# A lower bound for every wave function made of electron pairs in fixed orbitals: the π electrons of the molecule C=C1C=N1

The molecule C₃H₃N (SMILES C=C1C=N1, with its heavy atoms numbered from the left). Bond lengths in Å: C1–C2 1.30; C3–N 1.28. We keep 4 electrons in 4 localized RHF/6-31G orbitals, and freeze the other 24. Filled in the mean field: 1 = π(C3–N), 2 = π(C1–C2). Empty: 3 = π*(C3–N), 4 = π*(C1–C2).

H = Σ h_pq E_pq + ½ Σ (pq|rs) (E_pq E_rs − δ_qr E_ps), where E_pq = a†_p↑ a_q↑ + a†_p↓ a_q↓. It is defined by these rounded integrals, in units of 10 millihartree, with h_pq = h_qp and (pq|rs) = (qp|rs) = (rs|pq). Any others are zero.
h11 = −149, h22 = −135, h33 = −113, h44 = −107, h12 = −12, h13 = 4, h14 = 3, h24 = 12, h34 = 3
(11|11) = 48, (11|22) = 25, (11|33) = 49, (11|44) = 30, (22|22) = 46, (22|33) = 24, (22|44) = 46, (33|33) = 54, (33|44) = 29, (44|44) = 49
(12|12) = 1, (13|13) = 15, (14|14) = 4, (24|24) = 13, (34|34) = 2
(11|12) = 1, (11|13) = −3, (11|14) = 5, (11|23) = 1, (11|24) = −7, (11|34) = −2, (22|12) = 1, (22|14) = −6, (22|23) = −1, (22|24) = 1, (22|34) = 1, (33|12) = 1, (33|13) = −1, (33|14) = 6, (33|23) = 1, (33|24) = −7, (33|34) = −1, (44|12) = 2, (44|13) = −1, (44|14) = −5, (44|23) = −1, (44|24) = −2, (44|34) = 1
(12|13) = 1, (12|14) = −1, (12|24) = −3, (13|14) = −2, (13|23) = −1, (13|34) = 5, (14|23) = 1, (14|34) = −1

Proved bounds are rounded outwards, the gaps between them come from the printed numbers, and a number after “at most” is rounded up. Means, estimates and other approximate numbers below are rounded one at a time, so a list of them can miss its exact total in the last digit, and one that shows as zero may just be small.

Let E be the lowest energy of 4 electrons among states in which each of these orbitals is either empty or doubly occupied (seniority zero). They include perfect pairing, the antisymmetrized geminal power and pair coupled cluster in these orbitals, so a lower bound on E limits the expectation value of H in any of those wave functions.

## Pairs as hard-core bosons

Let b_p = a_p↓ a_p↑ and N_p = b_p†b_p, which is 0 or 1. The b of different orbitals commute, and b_p b_p† = 1 − N_p. On these states
H = Σ_p (2 h_pp + (pp|pp)) N_p + Σ_{p<q} (4 (pp|qq) − 2 K_pq) N_p N_q + Σ_{p<q} K_pq (b_p†b_q + b_q†b_p),
with K_pq = (pq|pq). Count departures from the mean-field state Φ by x_i = 1 − N_i for its filled orbitals and x_a = N_a for its empty ones. Then the first two sums are
D = −376 + 152 x1 + 126 x2 + 90 x3 + 105 x4 + 98 x1x2 − 166 x1x3 − 112 x1x4 − 96 x2x3 − 158 x2x4 + 112 x3x4

## A trial state

Moving a pair from i to a raises D by some Δ. If that were the only excitation, it would have the amplitude −t, with t = K/(Δ/2 + √(Δ²/4 + K²)), and would lower the energy by K t. These are the main ones.

| i → a | K | Δ | t | K t |
| --- | --- | --- | --- | --- |
| 1 → 3 | 15 | 76 | 0.190 | 2.85 |
| 1 → 4 | 4 | 145 | 0.028 | 0.11 |
| 2 → 4 | 13 | 73 | 0.173 | 2.25 |

Tuning the amplitudes numerically for the lowest energy gives
ψ = exp(−0.19 b3†b1 − 0.02 b4†b1 − 0.17 b4†b2) Φ.
Summing exactly over its 5 configurations gives ⟨x⟩ ≈ (0.035, 0.028, 0.035, 0.028). D has the mean −371.24 and the hops −9.92, both rounded up, so E ≤ −381.16.

## A nearly linear bound on D

The squares will need a positive multiple of each x, so first get rid of most of D's products. They are large, but they are nearly those of the square of the total charge. With y_i = −x_i and y_a = x_a, the sum Σ y is zero, so we may subtract (Σ λ_p y_p)(Σ y). That takes λ_p + λ_q from the coefficient of each y_p y_q, and λ_p from that of x_p, as x² = x. If every y_p y_q had the same coefficient, taking each λ to be half of it would remove them all. In general we tune the λ numerically for the best final bound, together with the bounds on the products that remain. That tuning allows the square of any combination of the b, or of the b†, and not only the simpler squares in the next section. Tuning the λ, with general squares and nothing rounded, reaches a lower bound of about −381.20 (computed, not proved). With
λ = (55, 43, 53, 59),
D = −376 + 97 x1 + 83 x2 + 37 x3 + 46 x4 − 58 x1x3 + 2 x1x4 − 56 x2x4
Keep each positive product k_ia x_i x_a whose filled and empty orbitals are joined by a hop, and drop the other positive products. Bound each negative one by its own x, using x_p (1 − x_q) ≥ 0:
−58 x1x3 ≥ −58 x3, −56 x2x4 ≥ −56 x2
That leaves
D ≥ −376 + 97 x1 + 27 x2 − 21 x3 + 46 x4 + 2 x1x4

## Squares that vanish to first order

To first order in its amplitudes, a state like ψ is annihilated by B_i = b_i† + Σ_a t_ia b_a† and by B_a = b_a + Σ_i t_ia b_i. Subtract Σ z_p B_p†B_p from H. Subtract the square of b_i†b_a + t_ia too, with the weight k_ia, which uses up a kept product and costs k_ia t_ia². That removes the hop between i and a exactly if t_ia = K_ia/(z_i + z_a + k_ia). The squares of the B also contain z_p x_p + r_p (1 − x_p), where r_p = Σ_q z_q t_pq², which we round up, and the r are what lowers the bound. A hop c between two filled or two empty orbitals becomes a square when |c| (x_p + x_q) is added, so that is taken from the x too. The z should be as large as all this allows. Subtracting μ Σ y trades the filled orbitals' coefficients against the empty ones'. The numerically tuned value μ = −24 leaves room for
z = (72.5, 4.4, 4.1, 68.5)
B1 = b1† + (15/76.6) b3† + (4/143) b4†
B2 = b2† + (13/72.9) b4†
B3 = b3 + (15/76.6) b1
B4 = b4 + (4/143) b1 + (13/72.9) b2

The squares' cross terms also change the hops between two filled or two empty orbitals, to c = K_pq − Σ_s z_s t_ps t_qs. The table below adds up their unrounded sizes for each orbital, and rounds up. The c are about
0.66 for 1–2, 1.60 for 3–4

| orbital | coefficient of x, with μ | z | r | sizes of its leftover hops | what is left |
| --- | --- | --- | --- | --- | --- |
| 1 | 73 | 72.5 | 0.211 | 0.66 | 0.051 |
| 2 | 3 | 4.4 | 2.179 | 0.66 | 0.119 |
| 3 | 3 | 4.1 | 2.781 | 1.61 | 0.071 |
| 4 | 70 | 68.5 | 0.197 | 1.61 | 0.087 |

No leftover is negative. The terms k t² add up to at most 0.002. Hence E ≥ −376 − 0.211 − 2.179 − 2.781 − 0.197 − 0.002 = −381.37.

The lower bound is at most 0.21 below the upper bound. Evaluating each nonnegative part in ψ shows where that slack lies.

| part | slack |
| --- | --- |
| the squares for the filled orbitals | 0.01 |
| the squares for the empty orbitals | 0.01 |
| the squares for the leftover hops | 0.16 |
| the squares of the b_i†b_a + t | 0.00 |
| the products that were dropped or bounded | 0.00 |
| the leftover terms in x, and rounding | 0.01 |
| rounding of the total and of the rows above | 0.02 |

## Putting the other hops to work

A hop K between two filled or two empty orbitals was paid for by the plain square of b_p + b_q or its adjoint, which doesn't vanish on ψ. Use the square of B_p + B_q instead. It pays for part of the main hops as well, and should win back up to about K Σ_s (t_ps + t_qs)².

| hop | K | estimated gain |
| --- | --- | --- |
| 1–2 | 1 | 0.08 |
| 3–4 | 2 | 0.16 |

Do this for 1–2 and 3–4. So subtract Σ Z_pq B_p†B_q, where the matrix Z has z on its diagonal and these K off it, and is positive definite. The amplitudes must now solve Σ_j Z_ij t_ja + Σ_b t_ib Z_ba + k_ia t_ia = K_ia, and r_p = Σ t_pq Z_qs t_sp. With μ = −24, take
z = (72.9, 4.8, 5.3, 69.8)
B1 = b1† + 0.1919 b3† + 0.0238 b4†
B2 = b2† − 0.0537 b3† + 0.1754 b4†
B3 = b3 + 0.1919 b1 − 0.0537 b2
B4 = b4 + 0.0238 b1 + 0.1754 b2

The squares' cross terms also change the hops between two filled or two empty orbitals, to c = K_pq − Z_pq − Σ t_ps Z_su t_uq. The table below adds up their unrounded sizes for each orbital, and rounds up. The c are about
−0.30 for 1–2, −0.32 for 3–4

| orbital | coefficient of x, with μ | z | r | sizes of its leftover hops | what is left |
| --- | --- | --- | --- | --- | --- |
| 1 | 73 | 72.9 | 0.253 | 0.31 | 0.043 |
| 2 | 3 | 4.8 | 2.126 | 0.31 | 0.016 |
| 3 | 3 | 5.3 | 2.678 | 0.33 | 0.048 |
| 4 | 70 | 69.8 | 0.198 | 0.33 | 0.068 |

No leftover is negative. Rounding the amplitudes leaves hops between filled and empty orbitals whose sizes add up to at most 0.006. The terms k t² add up to at most 0.002. Hence E ≥ −376 − 0.253 − 2.126 − 2.678 − 0.198 − 0.006 − 0.002 = −381.263.

The lower bound is at most 0.11 below the upper bound. Evaluating each nonnegative part in ψ shows where that slack lies.

| part | slack |
| --- | --- |
| the squares for the filled orbitals | 0.02 |
| the squares for the empty orbitals | 0.02 |
| the squares for the leftover hops | 0.04 |
| the squares of the b_i†b_a + t | 0.00 |
| the products that were dropped or bounded | 0.00 |
| the leftover terms in x, and rounding | 0.02 |
| rounding of the total and of the rows above | 0.01 |

## Testing a natural-orbital functional

Piris's functional PNOF7 prescribes the means of x_p x_q and b_p†b_q directly, without a wave function. Pair the orbitals as 1–3 and 2–4, and let φ_p = √(⟨x_p⟩(1 − ⟨x_p⟩)). The two orbitals of a pair are excited together, with ⟨b_i†b_a⟩ = −φ_i. Orbitals of different pairs are excited independently, and yet have ⟨b_p†b_q⟩ = −φ_p φ_q. With ⟨x⟩ = 0.04 and 0.035 for the pairs, which is near its minimum, and 0 for any other orbital, its energy is about −381.56. That is below the bound, so no paired state has these means, and some part of the proof must be negative for them.

| part | value for PNOF7 |
| --- | --- |
| the squares for the filled orbitals | −0.16 |
| the squares for the empty orbitals | −0.25 |
| the squares for the leftover hops | 0.09 |
| the squares of the b_i†b_a + t | 0.00 |
| the products that were dropped or bounded | 0.00 |
| the leftover terms in x, and rounding | 0.02 |

## Is the true ground state paired?

Now allow any state, and let E′ be the lowest energy of all. Diagonalizing numerically gives E′ ≈ −381.838. That is below the lower bound on E, which suggests that the answer is no, but isn't a proof.

H is small enough to diagonalize numerically, so we use the ground state and its energy to choose a short trial state, allowing up to six configurations and 20 determinants in all. For an upper bound, mix these configurations, where |↑20↓⟩ means a†_1↑ a†_2↑ a†_2↓ a†_4↓ acting on the vacuum, and so on:
φ1 = |2200⟩
φ2 = |0220⟩
φ3 = |2002⟩
φ4 = |↑20↓⟩ − |↓20↑⟩
φ5 = |0022⟩
φ6 = |↑↓20⟩ − |↓↑20⟩
The determinant |2200⟩ has the energy −2·149 − 2·135 + 48 + 46 + 4·25 − 2·1 = −376. By the Slater–Condon rules, the lower triangle of ⟨φi|H + 376|φj⟩ is
φ1: 0
φ2: 15, 76
φ3: 13, 0, 73
φ4: −2, 10, 6, 116
φ5: 0, 13, 15, 0, 151
φ6: 2, −16, 0, 0, 0, 154
Take ψ′ = 50 φ1 − 10 φ2 − 9 φ3 + 2 φ4 + 2 φ5 − 2 φ6. Then ⟨ψ′|H + 376|ψ′⟩ = −14619 and ⟨ψ′|ψ′⟩ = 2701, so E′ ≤ −376 − 14619/2701 ≤ −381.41.

That is below the bound on E, so every paired wave function in these orbitals misses the true energy by at least 0.14.

## Result

So, rounding outwards, −381.27 ≤ E ≤ −381.16 is proved for this Hamiltonian. The window is 0.11 wide (about 1.1 millihartree), against the 5.16 by which the upper bound lies below the mean-field determinant. Diagonalizing in floating point gives E ≈ −381.17, which isn't part of the proof.

# The same method for the π electrons of the molecule C=C1C=N1 with its C1–C2 bond stretched to 1.80 Å

The molecule C₃H₃N (SMILES C=C1C=N1, with its heavy atoms numbered from the left), with its C1–C2 bond stretched from 1.30 to 1.80 Å. Bond lengths in Å: C2–C3 1.40; C3–N 1.28; C2–N 1.45. We keep 4 electrons in 4 localized RHF/6-31G orbitals, and freeze the other 24. Filled in the mean field: 1 = π(C2–C3–N), 2 = π(C1–C2). Empty: 3 = π*(C3–N), 4 = π*(C1–C2).

H = Σ h_pq E_pq + ½ Σ (pq|rs) (E_pq E_rs − δ_qr E_ps), where E_pq = a†_p↑ a_q↑ + a†_p↓ a_q↓. It is defined by these rounded integrals, in units of 10 millihartree, with h_pq = h_qp and (pq|rs) = (qp|rs) = (rs|pq). Any others are zero.
h11 = −146, h22 = −113, h33 = −107, h44 = −108, h12 = −6, h13 = 3, h14 = 3, h23 = −1, h24 = 8, h34 = 3
(11|11) = 46, (11|22) = 22, (11|33) = 48, (11|44) = 33, (22|22) = 42, (22|33) = 20, (22|44) = 37, (33|33) = 54, (33|44) = 31, (44|44) = 46
(12|12) = 1, (13|13) = 14, (14|14) = 5, (23|23) = 1, (24|24) = 11, (34|34) = 3
(11|12) = −1, (11|13) = −3, (11|14) = 4, (11|23) = 1, (11|24) = −8, (11|34) = −1, (22|12) = 2, (22|13) = −1, (22|14) = −5, (22|23) = −1, (22|24) = 6, (33|12) = −2, (33|13) = −1, (33|14) = 7, (33|23) = 1, (33|24) = −8, (33|34) = −1, (44|12) = 3, (44|13) = −1, (44|14) = −6, (44|24) = −5, (44|34) = 1
(12|13) = 1, (12|14) = −3, (12|24) = −2, (12|34) = 1, (13|14) = −1, (13|23) = −2, (13|24) = 1, (13|34) = 6, (14|23) = 1, (14|24) = 1, (14|34) = −1, (23|34) = −1

Let E be the lowest energy of 4 electrons among states in which each of these orbitals is either empty or doubly occupied (seniority zero).

## Pairs as hard-core bosons

On these states
H = Σ_p (2 h_pp + (pp|pp)) N_p + Σ_{p<q} (4 (pp|qq) − 2 K_pq) N_p N_q + Σ_{p<q} K_pq (b_p†b_q + b_q†b_p),
with K_pq = (pq|pq). Count departures from the mean-field state Φ by x_i = 1 − N_i for its filled orbitals and x_a = N_a for its empty ones. Then the first two sums are
D = −344 + 160 x1 + 98 x2 + 82 x3 + 78 x4 + 86 x1x2 − 164 x1x3 − 122 x1x4 − 78 x2x3 − 126 x2x4 + 118 x3x4

## A trial state

| i → a | K | Δ | t | K t |
| --- | --- | --- | --- | --- |
| 1 → 3 | 14 | 78 | 0.174 | 2.44 |
| 1 → 4 | 5 | 116 | 0.043 | 0.22 |
| 2 → 3 | 1 | 102 | 0.010 | 0.01 |
| 2 → 4 | 11 | 50 | 0.210 | 2.31 |

Tuning the amplitudes numerically for the lowest energy gives
ψ = exp(−0.17 b3†b1 − 0.04 b4†b1 − 0.21 b4†b2) Φ.
Summing exactly over its 5 configurations gives ⟨x⟩ ≈ (0.030, 0.042, 0.028, 0.044). D has the mean −339.526 and the hops −9.358, both rounded up, so E ≤ −348.88.

## A nearly linear bound on D

With y_i = −x_i and y_a = x_a, the sum Σ y is zero, so we may subtract (Σ λ_p y_p)(Σ y). Tuning the λ, with general squares and nothing rounded, reaches a lower bound of about −348.92 (computed, not proved). With
λ = (65, 21, 57, 61),
D = −344 + 95 x1 + 77 x2 + 25 x3 + 17 x4 − 42 x1x3 + 4 x1x4 − 44 x2x4
Keep each positive product k_ia x_i x_a whose filled and empty orbitals are joined by a hop, and drop the other positive products. Bound each negative one by its own x, using x_p (1 − x_q) ≥ 0:
−42 x1x3 ≥ −42 x3, −44 x2x4 ≥ −44 x2
That leaves
D ≥ −344 + 95 x1 + 33 x2 − 17 x3 + 17 x4 + 4 x1x4

## Squares that vanish to first order

Subtract Σ z_p B_p†B_p from H. Subtract the square of b_i†b_a + t_ia too, with the weight k_ia, which uses up a kept product and costs k_ia t_ia². That removes the hop between i and a exactly if t_ia = K_ia/(z_i + z_a + k_ia). The numerically tuned value μ = −26 leaves room for
z = (68.8, 8.5, 8.8, 41.1)
B1 = b1† + (14/77.6) b3† + (5/113.9) b4†
B2 = b2† + (1/17.3) b3† + (11/49.6) b4†
B3 = b3 + (14/77.6) b1 + (1/17.3) b2
B4 = b4 + (5/113.9) b1 + (11/49.6) b2

The squares' cross terms also change the hops between two filled or two empty orbitals, to c = K_pq − Σ_s z_s t_ps t_qs. The table below adds up their unrounded sizes for each orbital, and rounds up. The c are about
0.51 for 1–2, 2.35 for 3–4

| orbital | coefficient of x, with μ | z | r | sizes of its leftover hops | what is left |
| --- | --- | --- | --- | --- | --- |
| 1 | 69 | 68.8 | 0.366 | 0.51 | 0.056 |
| 2 | 7 | 8.5 | 2.051 | 0.51 | 0.041 |
| 3 | 9 | 8.8 | 2.268 | 2.35 | 0.118 |
| 4 | 43 | 41.1 | 0.551 | 2.35 | 0.101 |

No leftover is negative. The terms k t² add up to at most 0.008. Hence E ≥ −344 − 0.366 − 2.051 − 2.268 − 0.551 − 0.008 = −349.244.

The lower bound is at most 0.37 below the upper bound.

| part | slack |
| --- | --- |
| the squares for the filled orbitals | 0.05 |
| the squares for the empty orbitals | 0.05 |
| the squares for the leftover hops | 0.24 |
| the squares of the b_i†b_a + t | 0.01 |
| the products that were dropped or bounded | 0.00 |
| the leftover terms in x, and rounding | 0.01 |
| rounding of the total and of the rows above | 0.01 |

## Putting the other hops to work

A hop K between two filled or two empty orbitals was paid for by the plain square of b_p + b_q or its adjoint, which doesn't vanish on ψ. Use the square of B_p + B_q instead.

| hop | K | estimated gain |
| --- | --- | --- |
| 1–2 | 1 | 0.13 |
| 3–4 | 3 | 0.39 |

Do this for 1–2 and 3–4. So subtract Σ Z_pq B_p†B_q, where the matrix Z has z on its diagonal and these K off it, and is positive definite. The amplitudes must now solve Σ_j Z_ij t_ja + Σ_b t_ib Z_ba + k_ia t_ia = K_ia, and r_p = Σ t_pq Z_qs t_sp. With μ = −25, take
z = (69.9, 9.4, 9.6, 42)
B1 = b1† + 0.1746 b3† + 0.0368 b4†
B2 = b2† + 0.0099 b3† + 0.2127 b4†
B3 = b3 + 0.1746 b1 + 0.0099 b2
B4 = b4 + 0.0368 b1 + 0.2127 b2

The squares' cross terms also change the hops between two filled or two empty orbitals, to c = K_pq − Z_pq − Σ t_ps Z_su t_uq. The table below adds up their unrounded sizes for each orbital, and rounds up. The c are about
−0.46 for 1–2, −0.51 for 3–4

| orbital | coefficient of x, with μ | z | r | sizes of its leftover hops | what is left |
| --- | --- | --- | --- | --- | --- |
| 1 | 70 | 69.9 | 0.389 | 0.46 | 0.029 |
| 2 | 8 | 9.4 | 1.914 | 0.46 | 0.054 |
| 3 | 8 | 9.6 | 2.136 | 0.51 | 0.026 |
| 4 | 42 | 42 | 0.536 | 0.51 | 0.026 |

No leftover is negative. Rounding the amplitudes leaves hops between filled and empty orbitals whose sizes add up to at most 0.005. The terms k t² add up to at most 0.006. Hence E ≥ −344 − 0.389 − 1.914 − 2.136 − 0.536 − 0.005 − 0.006 = −348.986.

The lower bound is at most 0.11 below the upper bound.

| part | slack |
| --- | --- |
| the squares for the filled orbitals | 0.01 |
| the squares for the empty orbitals | 0.01 |
| the squares for the leftover hops | 0.06 |
| the squares of the b_i†b_a + t | 0.01 |
| the products that were dropped or bounded | 0.00 |
| the leftover terms in x, and rounding | 0.01 |
| rounding of the total and of the rows above | 0.01 |

## Testing a natural-orbital functional

Piris's functional PNOF7 prescribes the means of x_p x_q and b_p†b_q directly, without a wave function. Pair the orbitals as 1–3 and 2–4, and let φ_p = √(⟨x_p⟩(1 − ⟨x_p⟩)). With ⟨x⟩ = 0.038 and 0.056 for the pairs, which is near its minimum, and 0 for any other orbital, its energy is about −349.52. That is below the bound, so no paired state has these means, and some part of the proof must be negative for them.

| part | value for PNOF7 |
| --- | --- |
| the squares for the filled orbitals | −0.27 |
| the squares for the empty orbitals | −0.46 |
| the squares for the leftover hops | 0.18 |
| the squares of the b_i†b_a + t | 0.00 |
| the products that were dropped or bounded | 0.00 |
| the leftover terms in x, and rounding | 0.02 |

## Is the true ground state paired?

Now allow any state, and let E′ be the lowest energy of all. Diagonalizing numerically gives E′ ≈ −350.898. That is below the lower bound on E, which suggests that the answer is no, but isn't a proof.

H is small enough to diagonalize numerically, so we use the ground state and its energy to choose a short trial state, allowing up to six configurations and 20 determinants in all. For an upper bound, mix these configurations, where |2↑0↓⟩ means a†_1↑ a†_1↓ a†_2↑ a†_4↓ acting on the vacuum, and so on:
φ1 = |2200⟩
φ2 = |0220⟩
φ3 = |2002⟩
φ4 = |2↑0↓⟩ − |2↓0↑⟩
φ5 = |↑↓20⟩ − |↓↑20⟩
φ6 = |↑20↓⟩ − |↓20↑⟩
The determinant |2200⟩ has the energy −2·146 − 2·113 + 46 + 42 + 4·22 − 2·1 = −344. By the Slater–Condon rules, the lower triangle of ⟨φi|H + 344|φj⟩ is
φ1: 0
φ2: 14, 78
φ3: 11, 0, 50
φ4: 2, 0, −20, 58
φ5: 4, −12, 0, −12, 138
φ6: −2, 12, 4, 8, 2, 100
Take ψ′ = 20 φ1 − 4 φ2 − 5 φ3 − 2 φ4 − φ5 + φ6. Then ⟨ψ′|H + 344|ψ′⟩ = −2588 and ⟨ψ′|ψ′⟩ = 453, so E′ ≤ −344 − 2588/453 ≤ −349.71.

That is below the bound on E, so every paired wave function in these orbitals misses the true energy by at least 0.72.

## Result

So, rounding outwards, −348.99 ≤ E ≤ −348.88 is proved for this Hamiltonian. The window is 0.11 wide (about 1.1 millihartree), against the 4.88 by which the upper bound lies below the mean-field determinant. Diagonalizing in floating point gives E ≈ −348.89, which isn't part of the proof.

# The same method for the π electrons of the molecule C=C1C=N1 with its C1–C2 bond stretched to 2.55 Å

The molecule C₃H₃N (SMILES C=C1C=N1, with its heavy atoms numbered from the left), with its C1–C2 bond stretched from 1.30 to 2.55 Å. Bond lengths in Å: C2–C3 1.40; C3–N 1.28; C2–N 1.45. We keep 4 electrons in 4 localized RHF/6-31G orbitals, and freeze the other 24. Filled in the mean field: 1 = π(C2–C3–N), 2 = p(C1). Empty: 3 = π*(C3–N), 4 = p(C2).

H = Σ h_pq E_pq + ½ Σ (pq|rs) (E_pq E_rs − δ_qr E_ps), where E_pq = a†_p↑ a_q↑ + a†_p↓ a_q↓. It is defined by these rounded integrals, in units of 10 millihartree, with h_pq = h_qp and (pq|rs) = (qp|rs) = (rs|pq). Any others are zero.
h11 = −132, h22 = −109, h33 = −94, h44 = −95, h13 = 3, h14 = −1, h34 = −3
(11|11) = 45, (11|22) = 15, (11|33) = 48, (11|44) = 39, (22|22) = 53, (22|33) = 14, (22|44) = 20, (33|33) = 54, (33|44) = 35, (44|44) = 54
(13|13) = 14, (14|14) = 8, (24|24) = 1, (34|34) = 4
(11|12) = −1, (11|13) = −2, (11|14) = −4, (11|24) = 2, (11|34) = 1, (22|14) = 2, (22|24) = −4, (33|12) = −1, (33|13) = −2, (33|14) = −8, (33|24) = 2, (33|34) = 1, (44|12) = 1, (44|13) = −1, (44|14) = 8, (44|24) = 3
(12|14) = 1, (13|14) = 1, (13|23) = −1, (13|34) = −7, (14|24) = 1, (14|34) = −1

Let E be the lowest energy of 4 electrons among states in which each of these orbitals is either empty or doubly occupied (seniority zero).

## Pairs as hard-core bosons

On these states
H = Σ_p (2 h_pp + (pp|pp)) N_p + Σ_{p<q} (4 (pp|qq) − 2 K_pq) N_p N_q + Σ_{p<q} K_pq (b_p†b_q + b_q†b_p),
with K_pq = (pq|pq). Count departures from the mean-field state Φ by x_i = 1 − N_i for its filled orbitals and x_a = N_a for its empty ones. Then the first two sums are
D = −324 + 159 x1 + 105 x2 + 86 x3 + 82 x4 + 60 x1x2 − 164 x1x3 − 140 x1x4 − 56 x2x3 − 78 x2x4 + 132 x3x4

## A trial state

| i → a | K | Δ | t | K t |
| --- | --- | --- | --- | --- |
| 1 → 3 | 14 | 81 | 0.168 | 2.35 |
| 1 → 4 | 8 | 101 | 0.079 | 0.63 |
| 2 → 4 | 1 | 109 | 0.009 | 0.01 |

Tuning the amplitudes numerically for the lowest energy gives
ψ = exp(−0.16 b3†b1 − 0.07 b4†b1 − 0.01 b4†b2) Φ.
Summing exactly over its 5 configurations gives ⟨x⟩ ≈ (0.030, 0.000, 0.025, 0.005). D has the mean −321.496 and the hops −5.367, both rounded up, so E ≤ −326.86.

## A nearly linear bound on D

With y_i = −x_i and y_a = x_a, the sum Σ y is zero, so we may subtract (Σ λ_p y_p)(Σ y). Tuning the λ, with general squares and nothing rounded, reaches a lower bound of about −326.89 (computed, not proved). With
λ = (74, −10, 66, 66),
D = −324 + 85 x1 + 115 x2 + 20 x3 + 16 x4 − 4 x1x2 − 24 x1x3 − 22 x2x4
Drop the positive products. Bound each negative one by its own x, using x_p (1 − x_q) ≥ 0:
−4 x1x2 ≥ −4 x2, −24 x1x3 ≥ −24 x3, −22 x2x4 ≥ −22 x2
That leaves
D ≥ −324 + 85 x1 + 89 x2 − 4 x3 + 16 x4

## Squares that vanish to first order

Subtract Σ z_p B_p†B_p from H. That removes the hop between i and a exactly if t_ia = K_ia/(z_i + z_a). The numerically tuned value μ = −46 leaves room for
z = (40.5, 42.9, 39.7, 58.8)
B1 = b1† + (14/80.2) b3† + (8/99.3) b4†
B2 = b2† + (1/101.7) b4†
B3 = b3 + (14/80.2) b1
B4 = b4 + (8/99.3) b1 + (1/101.7) b2

The squares' cross terms also change the hops between two filled or two empty orbitals, to c = K_pq − Σ_s z_s t_ps t_qs. The table below adds up their unrounded sizes for each orbital, and rounds up. The c are about
−0.05 for 1–2, 3.43 for 3–4

| orbital | coefficient of x, with μ | z | r | sizes of its leftover hops | what is left |
| --- | --- | --- | --- | --- | --- |
| 1 | 39 | 40.5 | 1.592 | 0.05 | 0.042 |
| 2 | 43 | 42.9 | 0.006 | 0.05 | 0.056 |
| 3 | 42 | 39.7 | 1.235 | 3.44 | 0.095 |
| 4 | 62 | 58.8 | 0.268 | 3.44 | 0.028 |

No leftover is negative. Hence E ≥ −324 − 1.592 − 0.006 − 1.235 − 0.268 = −327.101.

The lower bound is at most 0.25 below the upper bound.

| part | slack |
| --- | --- |
| the squares for the filled orbitals | 0.04 |
| the squares for the empty orbitals | 0.01 |
| the squares for the leftover hops | 0.18 |
| the products that were dropped or bounded | 0.00 |
| the leftover terms in x, and rounding | 0.01 |
| rounding of the total and of the rows above | 0.01 |

## Putting the other hops to work

A hop K between two filled or two empty orbitals was paid for by the plain square of b_p + b_q or its adjoint, which doesn't vanish on ψ. Use the square of B_p + B_q instead.

| hop | K | estimated gain |
| --- | --- | --- |
| 3–4 | 4 | 0.26 |

Do this for 3–4. So subtract Σ Z_pq B_p†B_q, where the matrix Z has z on its diagonal and these K off it, and is positive definite. The amplitudes must now solve Σ_j Z_ij t_ja + Σ_b t_ib Z_ba = K_ia, and r_p = Σ t_pq Z_qs t_sp. With μ = −45, take
z = (41.4, 43.9, 41.6, 60.7)
B1 = b1† + 0.1652 b3† + 0.0719 b4†
B2 = b2† − 0.0004 b3† + 0.0096 b4†
B3 = b3 + 0.1652 b1 − 0.0004 b2
B4 = b4 + 0.0719 b1 + 0.0096 b2

The squares' cross terms also change the hops between two filled or two empty orbitals, to c = K_pq − Z_pq − Σ t_ps Z_su t_uq. The table below adds up their unrounded sizes for each orbital, and rounds up. The c are about
−0.05 for 1–2, −0.49 for 3–4

| orbital | coefficient of x, with μ | z | r | sizes of its leftover hops | what is left |
| --- | --- | --- | --- | --- | --- |
| 1 | 40 | 41.4 | 1.545 | 0.05 | 0.095 |
| 2 | 44 | 43.9 | 0.006 | 0.05 | 0.056 |
| 3 | 41 | 41.6 | 1.13 | 0.5 | 0.03 |
| 4 | 61 | 60.7 | 0.219 | 0.5 | 0.019 |

No leftover is negative. Rounding the amplitudes leaves hops between filled and empty orbitals whose sizes add up to at most 0.01. Hence E ≥ −324 − 1.545 − 0.006 − 1.13 − 0.219 − 0.01 = −326.91.

The lower bound is at most 0.05 below the upper bound.

| part | slack |
| --- | --- |
| the squares for the filled orbitals | 0.02 |
| the squares for the empty orbitals | 0.00 |
| the squares for the leftover hops | 0.01 |
| the products that were dropped or bounded | 0.00 |
| the leftover terms in x, and rounding | 0.02 |

## Is the true ground state paired?

Now allow any state, and let E′ be the lowest energy of all. Diagonalizing numerically gives E′ ≈ −327.184. That is below the lower bound on E, which suggests that the answer is no, but isn't a proof.

H is small enough to diagonalize numerically, so we use the ground state and its energy to choose a short trial state, allowing up to six configurations and 20 determinants in all. For an upper bound, mix these configurations, where |2↑0↓⟩ means a†_1↑ a†_1↓ a†_2↑ a†_4↓ acting on the vacuum, and so on:
φ1 = |2200⟩
φ2 = |0220⟩
φ3 = |0202⟩
φ4 = |2↑0↓⟩ − |2↓0↑⟩
φ5 = |02↑↓⟩ − |02↓↑⟩
φ6 = |↑↓20⟩ − |↓↑20⟩
The determinant |2200⟩ has the energy −2·132 − 2·109 + 45 + 53 + 4·15 = −324. By the Slater–Condon rules, the lower triangle of ⟨φi|H + 324|φj⟩ is
φ1: 0
φ2: 14, 81
φ3: 8, 4, 101
φ4: −2, 0, −2, 44
φ5: 2, −4, −6, 0, 152
φ6: 2, −2, 0, 14, 0, 148
Take ψ′ = 50 φ1 − 8 φ2 − 4 φ3 + 2 φ4 − φ5 − φ6. Then ⟨ψ′|H + 324|ψ′⟩ = −7836 and ⟨ψ′|ψ′⟩ = 2592, so E′ ≤ −324 − 7836/2592 ≤ −327.02.

That is below the bound on E, so every paired wave function in these orbitals misses the true energy by at least 0.11.

## Result

So −326.91 ≤ E ≤ −326.86 is proved for this Hamiltonian. The window is 0.05 wide (about 0.50 millihartree), against the 2.86 by which the upper bound lies below the mean-field determinant. Diagonalizing in floating point gives E ≈ −326.87, which isn't part of the proof.